Order of two Bloch levels at k = (0, 0, 3/2) in a rhombohedral lattice with space group R3̄m

A particle in the infinite continuum has H = −∇² + V, with

V = 0.5 C₁ − C₂
C₁ = cos(x + z) + cos(y − z) + cos(x − y − z)
C₂ = cos 3z

The coordinates are the phases bᵢ·r of the conventional cell's reciprocal basis, so ∇² = ∂x² + ∂x∂y + ∂y² + 0.25∂z², with energies in units of ħ²b₁²/2m. Reciprocal vectors G = (h, j, l) have integer entries with j + l − h divisible by 3, and |G|² = h² + hj + j² + 0.25l².

At Bloch vector k = (0, 0, 3/2), sector A is even under (x, y, z) → (−x + y, y, z), and odd under (−x, −x + y, −z). Sector B is even under (−x, −x + y, −z) and (x − y, x, −z). Bound their lowest levels, E_A and E_B, and Δ = E_B − E_A.

Bounds are rounded outwards (lower ones down, upper ones up). Percentages, and bounds on Δ for this V, come from the printed numbers.

Term by term V ≥ −(0.5×3 + 1×1) = −2.5, and subdividing the cell proves V ≥ v = −1.84.

Sector A has symmetrized waves of kinetic energy 0.5625, 1.0625, 2.5625, …, of which seven are needed.

function | kinetic energy t | mean square
f₁ = sin(3z/2) | 0.5625 | 1/2
f₂ = sin(x − z/2) − sin(y + z/2) − sin(x − y + z/2) | 1.0625 | 3/2
f₃ = sin(x + 5z/2) − sin(y − 5z/2) − sin(x − y − 5z/2) | 2.5625 | 3/2
f₄ = [cos(2x − y) + cos(x − 2y) + cos(x + y)] sin(3z/2) | 3.5625 | 3/4
f₅ = sin(2x + z/2) − sin(2y − z/2) − sin(2x − 2y − z/2) | 4.0625 | 3/2
f₆ = sin(x − 7z/2) − sin(y + 7z/2) − sin(x − y + 7z/2) | 4.0625 | 3/2
f₇ = sin(9z/2) | 5.0625 | 1/2

C₁f₁ = −(1/2) f₂ + (1/2) f₃
C₂f₁ = −(1/2) f₁ + (1/2) f₇
Vf₁ = 0.5 f₁ − 0.25 f₂ + 0.25 f₃ − 0.5 f₇
C₁f₂ = −(3/2) f₁ − f₂ − f₄ + (1/2) f₅
C₂f₂ = (1/2) f₃ + (1/2) f₆
Vf₂ = −0.75 f₁ − 0.5 f₂ − 0.5 f₃ − 0.5 f₄ + 0.25 f₅ − 0.5 f₆

So f₁ has energy θ = 0.5625 + 0.5 = 1.0625, and squared couplings (after normalization) w₂ = 0.25²×3 = 0.1875, w₃ = 0.25²×3 = 0.1875 and w₇ = 0.5² = 0.25. Orthogonal to f₁ and f₂, H ≥ t + v ≥ 2.5625 − 1.84 = 0.7225. So E = −0.02 is a lower bound if the Schur complement of H − E on f₁ and f₂ is nonnegative. Each other function lowers that by at most the product of its couplings over t + v − E, which leaves 1/2 × [[a, b], [b, c]], with
a = 1.0825 − 0.1875/0.7425 − 0.25/3.2425 ≥ 0.752
c = 1.7475 − 0.75/0.7425 − 0.375/1.7425 − 0.9375/2.2425 ≥ 0.104
|b| = |−0.75 + 0.375/0.7425| ≤ 0.245
As a > 0 and ac ≥ b², E_A ≥ −0.02. From above, f₁ + u f₂ has energy (1.0625 − 1.5 u + 1.6875 u²)/(1 + 3 u²), and u = 1 gives E_A ≤ 0.32.

Sector B starts at t = 0.5625, 1.0625, 2.5625, …, of which seven are needed.

function | t | mean square
g₁ = cos(3z/2) | 0.5625 | 1/2
g₂ = cos(x − z/2) + cos(y + z/2) + cos(x − y + z/2) | 1.0625 | 3/2
g₃ = cos(x + 5z/2) + cos(y − 5z/2) + cos(x − y − 5z/2) | 2.5625 | 3/2
g₄ = [cos(2x − y) + cos(x − 2y) + cos(x + y)] cos(3z/2) | 3.5625 | 3/4
g₅ = cos(2x + z/2) + cos(2y − z/2) + cos(2x − 2y − z/2) | 4.0625 | 3/2
g₆ = cos(x − 7z/2) + cos(y + 7z/2) + cos(x − y + 7z/2) | 4.0625 | 3/2
g₇ = cos(9z/2) | 5.0625 | 1/2

C₁g₁ = (1/2) g₂ + (1/2) g₃
C₂g₁ = (1/2) g₁ + (1/2) g₇
Vg₁ = −0.5 g₁ + 0.25 g₂ + 0.25 g₃ − 0.5 g₇
C₁g₂ = (3/2) g₁ + g₂ + g₄ + (1/2) g₅
C₂g₂ = (1/2) g₃ + (1/2) g₆
Vg₂ = 0.75 g₁ + 0.5 g₂ − 0.5 g₃ + 0.5 g₄ + 0.25 g₅ − 0.5 g₆

Here θ = 0.5625 − 0.5 = 0.0625, and w₂ = 0.25²×3 = 0.1875, w₃ = 0.25²×3 = 0.1875 and w₇ = 0.5² = 0.25. Keeping g₁ and g₂, with E = −0.42 below 2.5625 − 1.84:
a = 0.4825 − 0.1875/1.1425 − 0.25/3.6425 ≥ 0.249
c = 5.9475 − 0.75/1.1425 − 0.375/2.1425 − 0.9375/2.6425 ≥ 4.761
|b| = |0.75 + 0.375/1.1425| ≤ 1.079
As a > 0 and ac ≥ b², E_B ≥ −0.42. From above, g₁ + u g₂ has energy (0.0625 + 1.5 u + 4.6875 u²)/(1 + 3 u²), and u = −0.15 gives E_B ≤ −0.05.

So far −0.74 ≤ Δ ≤ −0.03, which already puts B lower. Now let P project on a sector's n functions of least kinetic energy, listed above or not. Ritz's upper bound ignores the rest. Schur's lower bound keeps the couplings to them, but lowers V to −1.84 among them. Aronszajn's lowers W = V + 1.84 ≥ 0 to WP(PWP)⁻¹PW, and also bounds the second level, which Temple's inequality needs.

sector | n | Ritz (upper) | Schur | Aronszajn | Temple | (upper − best lower)/splitting | time
A | 1 | 1.07 | −0.89 | −0.80 | no bound | 479% | 5 ms
A | 3 | 0.29 | 0.07 | 0.11 | −0.41 | 46% | 5 ms
A | 7 | 0.1704 | 0.1664 | 0.1668 | 0.1419 | 0.92% | 5 ms
A | 16 | 0.16792 | 0.16730 | 0.16732 | 0.16050 | 0.15% | 5 ms
A | 37 | 0.16738589 | 0.16738533 | 0.16738534 | 0.16737091 | 0.00014% | 6 ms
B | 1 | 0.07 | −0.99 | −0.85 | no bound | 236% | 5 ms
B | 3 | −0.166 | −0.251 | −0.243 | −0.365 | 20% | 6 ms
B | 7 | −0.2196 | −0.2236 | −0.2234 | −0.2360 | 0.97% | 5 ms
B | 16 | −0.22261 | −0.22280 | −0.22280 | −0.22398 | 0.049% | 5 ms
B | 37 | −0.22277321 | −0.22277333 | −0.22277333 | −0.22277499 | 3.1×10⁻⁵% | 7 ms

Hence −0.39015922 ≤ Δ ≤ −0.39015855, and B is lower. Among all the levels at this k (uncertified), E_A is band 2 and E_B is band 1.

First-order perturbation theory gives Δ = −1. Second order gives 1.0625 − 0.1875/0.5 − 0.1875/2 − 0.25/4.5 ≈ 0.538 for A, which is provably too high, by about 95% of |Δ|. For B it gives 0.0625 − 0.1875/0.5 − 0.1875/2 − 0.25/4.5 ≈ −0.462, which is provably too low, by about 61% of |Δ|.

By Hellmann–Feynman, ⟨C⟩ is a level's slope in that term's amplitude. The means in the converged states are uncertified, and the last column is proved.

term | mean in f₁ | in state A | in g₁ | in state B | Δ without the term
C₁ | 0 | −1.51 | 0 | −0.76 | [−0.824, −0.823]
C₂ | −1/2 | 0.19 | 1/2 | 0.59 | [0.258, 0.259]

Removing C₂ reverses the order.